Electrons at fillings 1/5, 2/5 and 4/5 of a Landau level that is 75% n = 1 and 25% n = 0, near a stronger dielectric

Spin-polarized electrons on the infinite plane are confined to a Landau level that is 75% n = 1 and 25% n = 0, with ν particles per flux quantum. Lengths are in magnetic lengths ℓ, and energies in e²/ℓ. A half-space with 9 times the host's permittivity begins at distance 1, which gives each unit charge an image −0.8. The pair potential is v(r) = 1/r − 0.8/√(r² + 4), with transform v̂(k) = 2π(1 − 0.8 exp(−2k))/k. The level's form factor is F = 1 − (3/8)x, with x = k². We bound ε, the least interaction energy per particle less the uniform mean field, in this projected model.

Bounds are rounded outwards: lower ones and their terms down, and upper ones (the trial states' energies) up. Gaps and percentages come from the printed numbers.

The guiding centres Rⱼ have a structure factor s = ⟨|Σⱼ exp(ik·Rⱼ)|²⟩/N ≥ 0, averaged over angles and without the mean density's peak. Write x = k² and [f] = ∫s f exp(−x/2) dx. A particle has on average aₘ = 2ν − 2(−1)ᵐ + [Lₘ] ≥ 0 partners of relative angular momentum m, with Laguerre's Lₘ(x). The statistics make aₘ = 0 for even m. Pairs of holes can't be negative in number either, so aₘ ≥ 8 − 4/ν for odd m. With U = (1 − (3/8)x)² v̂/(4π), ε = ε₀ + [U]/2, where ε₀ = −½∫U exp(−x/2) dx = −0.277855, rounded down. Since s ≥ 0, any W ≤ U has [W] ≤ [U]. A certificate is a W whose moment the constraints bound from below. Interval arithmetic proves each inequality for all x > 0.

Those are the pair constraints. For three-fermion operators O, ⟨O†O + OO†⟩ ≥ 0 gives matrix conditions on the same unknowns. T2 is for a pair with odd m and a hole with angular momentum j about it, up to some m + j. Its diagonal is aₘ/4 + [ψ] ≥ 1, where ψ = 2(i!/(i + l)!) xˡ Lᵢ⁽ˡ⁾(x)² exp(−x/2), i = min(m, j) and l = |m − j|. T1 is for three particles, up to some total angular momentum, and starts with 3a₁ + a₃ ≥ 16 − 16/(3ν).

ν = 1/5.
W = 0.197L₀ + 0.093L₁ + 0.079L₂ + 0.016L₃ = 0.385 − 0.299x + 0.127x²/2 − 0.016x³/6 ≤ U

x | 0.5 | 1 | 1.8 | 4 | 7.6 | 10 | 15
U | 0.3760 | 0.1742 | 0.0372 | 0.0616 | 0.6187 | 1.194 | 2.761
W | 0.2510 | 0.1468 | 0.0370 | 0.0343 | 0.6098 | 1.078 | 1.188

So [W] = 0.334 − 0.77ν + 0.093a₁ + 0.016a₃, and ε ≥ −0.27786 + 0.09000 = −0.18786.

ν = 2/5.
W = 0.1367L₀ + 0.0556L₁ + 0.0635L₂ + 0.0102L₃ = 0.266 − 0.2132x + 0.0941x²/2 − 0.0102x³/6 ≤ U

x | 0.5 | 1 | 2 | 2.8 | 4 | 7.2 | 10 | 15
U | 0.3760 | 0.1742 | 0.0211 | 0.0007 | 0.0616 | 0.5365 | 1.194 | 2.761
W | 0.1710 | 0.0982 | 0.0142 | 0.0006 | 0.0572 | 0.5355 | 1.139 | 1.917

So [W] = 0.0832 + 0.025a₁ + 0.0102(3a₁ + a₃ − 8/3), and ε ≥ −0.27786 + 0.04160 = −0.23626.

ν = 4/5. Use the first certificate again.

So [W] = 0.045 + 0.093(a₁ − 3) + 0.016(a₃ − 3), and ε ≥ −0.277855 + 0.022500 = −0.255355.

Upper bounds come from Hartree–Fock states. Uniform occupation gives νε₀, and each density wave adds its direct energy less its exchange. Two crystals that converged poorly are left out.

State | ν = 1/5 | ν = 2/5 | ν = 4/5
uniform occupation | −0.0555 | −0.1111 | −0.22228
stripes | −0.1403 (period 4.9) | −0.1909 (period 4.3) | −0.24348 (period 4.9)
triangular Wigner crystal | −0.1651 | −0.2027 | −0.24968 (of holes)
triangular crystal of 2-particle bubbles | – | −0.1883 | –
triangular crystal of 3-particle bubbles | – | −0.1632 | –

Optimized lower bounds follow, first from the pair constraints up to a given m, and last with one group of them left out.

Constraints | ν = 1/5 | ν = 2/5 | ν = 4/5 | Time
s ≥ 0 alone | −0.2779 | −0.2779 | −0.27786 | –
m ≤ 1 | −0.2770 | −0.2779 | −0.27762 | 0.05 s
m ≤ 3 | −0.1869 | −0.2445 | −0.25510 | 0.05 s
m ≤ 5 | −0.1778 | −0.2399 | −0.25282 | 0.06 s
m ≤ 7 | −0.1765 | −0.2399 | −0.25252 | 0.09 s
m ≤ 11 | −0.1765 | −0.2383 | −0.25251 | 0.1 s
m ≤ 15 | −0.1763 | −0.2383 | −0.25247 | 0.1 s
m ≤ 19 | −0.1762 | −0.2382 | −0.25244 | 0.1 s
pairs and T1 to 15 | −0.1762 | −0.2342 | −0.25244 | 0.3 s
pairs and T2 to 4 | −0.1762 | −0.2382 | −0.25244 | 0.2 s
pairs and T2 to 10 | −0.1759 | −0.2271 | −0.25235 | 0.5 s
pairs and T1 to 15 and T2 to 16 | −0.1748 | −0.2264 | −0.25210 | 1.3 s
m ≤ 19 without the statistics' zeros | −0.1763 | −0.2440 | −0.25247 | –
m ≤ 19 without aₘ ≥ 0 | −0.2293 | −0.2415 | −0.25244 | –
m ≤ 19 without hole pairs | – | – | −0.26572 | –

With gaps relative to the best trial state's gain over uniform occupation:
At ν = 1/5, −0.1748 ≤ ε ≤ −0.1651 (8.9%); T1 and T2 close 13% of the gap that pairs leave.
At ν = 2/5, −0.2264 ≤ ε ≤ −0.2027 (26%); T1 and T2 close 33% of the gap that pairs leave.
At ν = 4/5, −0.25210 ≤ ε ≤ −0.24968 (8.8%); T1 and T2 close 12% of the gap that pairs leave.

The first amplitudes at the relaxations' optima are uncertified, and 0 means under 0.0005.

m | 1 | 3 | 5 | 7
pseudopotential Vₘ | 0.234 | 0.114 | 0.0681 | 0.0511
ν = 1/5: aₘ with pair constraints | 0 | 0 | 0 | 0.83
with T1 and T2 | 0 | 0 | 0.28 | 1.31
in the best trial state | 0.01 | 0.17 | 0.71 | 1.38
ν = 2/5: aₘ with pair constraints | 0 | 2.04 | 4.33 | 0.10
with T1 and T2 | 0.12 | 2.63 | 2.15 | 1.16
in the best trial state | 0.58 | 2.01 | 2.11 | 1.28
ν = 4/5: aₘ with pair constraints | 3.00 | 3.00 | 3.00 | 3.21
with T1 and T2 | 3.00 | 3.00 | 3.07 | 3.33
in the best trial state | 3.00 | 3.04 | 3.18 | 3.35